The saturation field of the Kondo lattice model on the square lattice

Spin-½ electrons move on an infinite two-dimensional lattice. Each site i also has a localized spin ½, labelled i′. The bond vectors, in the lattice basis, are (1,0), (0,1). Each site has four bonds.

  H = −Σ_bonds t T_ij + Σ_sites J_K S_i·S_i′,

with T_ij = Σ_σ (c†_iσ c_jσ + h.c.), n_i = n_i↑ + n_i↓ and S_i the spin at i. Here t = 1 and J_K = 4. There is n = 1 electron per site. A field adds −ω times the total Sᶻ. What is the least ω = ω_c at which the state with all spins up is a ground state?

Bounds are rounded outwards (lower ones down, upper ones up), and Lanczos's values of Δ up. Percentages come from the printed bounds.

A lower bound on ω_c. The polarized state cannot hop, and is an eigenstate of H with energy 1 per site. If one flipped spin changes H by Δ, a dilute gas of them wins for ω < −Δ. Apply 3 S⁻_i − S⁻_i′, summed over the cells R with phase exp(ik·R) at k = (π, π). Lanczos's recursion from this state has the diagonal elements −3.2, −242/265, ≈−2.9945, ≈−1.0904, ≈−2.8297 and squared couplings 16.96, 52540/2809, ≈15.717, ≈16.701. Numbers marked ≈ are rounded from exact fractions, which the later steps use. Two vectors give Δ = −109/53 − √(91809/70225 + 16.96) ≤ −6.3306, and further ones −8.0744, −8.8336 and −9.2317.
A larger basis has every configuration, up to translation, that H reaches in a few steps from a flip within one site. With 146 of them, the lowest Δ is about −4.000 at k = (0, 0), −5.107 at (0, π/2), −6.110 at (0, π), −5.921 at (π/3, π/3), −8.736 at (2π/3, 2π/3), −8.641 at (π, π/2) and −9.773 at (π, π). At k = (π, π) the proved bounds are:
steps | configurations | ω_c is at least
1 | 6 | 6.4721
2 | 14 | 8.1553
3 | 26 | 8.9068
4 | 42 | 9.2839
6 | 86 | 9.6274
9 | 182 | 9.8156
12 | 314 | 9.8905
The flip can also fall apart. A hole at k = (π, π) changes H by at most −5.0000, and a distant down electron at k = (0, 0) by at most −5.0000, so ω_c ≥ 10, which is better.

An upper bound. Spread the terms of one cell of H − ωSᶻ over equivalent places in a cluster operator h. The whole is then a positive sum of symmetric copies of h, so if all spins up is lowest in each, it is an exact ground state. The table has the least ω for which this was proved, with each type of term's total shared equally and with the shares optimized. Sites are named by position, so 10 is the site at (1,0).
row | sites | bonds | equal weights | optimized | excess over 10 | seconds
(a) | 00 01 | 1 | 10.247 | 10.247 | 2.5% | <0.1
(b) | 00 01 10 | 2 | 10.663 | 10.168 | 1.7% | 0.2
(c) | 00 01 10 11 | 4 | 10.128 | 10.128 | 1.3% | 0.6
(d) | 00 01 02 11 | 3 | 11.384 | 10.128 | 1.3% | 0.8

Row (a), with sites numbered from 1 as listed, has bonds 12. At ω = 10.25, take
  h = −2 T_12 + 4(S_1·S_1′ + S_2·S_2′)/2 − 10.25(Sᶻ_1 + Sᶻ_2)/2 − 10.25(Sᶻ_1′ + Sᶻ_2′)/2.
All spins up has −9.25. With Sᶻ lower by ½, 1, 3/2, … the lowest levels exceed that by about 0.06, 0.002, 3.54, 4.64, 8.67, 10.25, 15.44, 20.50. So ω_c ≤ 10.25. The table's 10.247 has a separate certificate, not shown, with less rounded coefficients.

Row (b) has bonds 12 13. At ω = 10.17, take
  h = −2(T_12 + T_13)/2 + 2.535 S_1·S_1′ + 1.465(S_2·S_2′ + S_3·S_3′)/2 − 5.424 Sᶻ_1 − 4.746(Sᶻ_2 + Sᶻ_3)/2 − 6.436 Sᶻ_1′ − 3.734(Sᶻ_2′ + Sᶻ_3′)/2.
All spins up has −9.17. The levels exceed that by about 0.03, 0.0008, 0.93, 1.47, 2.76, 3.35, 4.83, 6.22, 9.20, 11.33, 16.26, 20.34. So ω_c ≤ 10.17. The table's 10.168 has a separate certificate.

Row (c) has bonds 12 13 24 34. At ω = 10.13, take
  h = −2(T_12 + T_13 + T_24 + T_34)/4 + 4(S_1·S_1′ + S_2·S_2′ + S_3·S_3′ + S_4·S_4′)/4 − 10.13(Sᶻ_1 + Sᶻ_2 + Sᶻ_3 + Sᶻ_4)/4 − 10.13(Sᶻ_1′ + Sᶻ_2′ + Sᶻ_3′ + Sᶻ_4′)/4.
All spins up has −9.13. The levels exceed that by about 0.02, 0.0005, 0.96, 1.64, 2.61, 3.30, 4.63, 5.45, 7.17, 8.36, 10.21, 11.77, 13.62, 15.20, 17.74, 20.26. So ω_c ≤ 10.13. The table's 10.128 has a separate certificate.

Result: 10 ≤ ω_c ≤ 10.128. So no larger complex can lie more than 0.128 per flip below the best of the trial states. The upper bound comes from the separate certificate for row (c).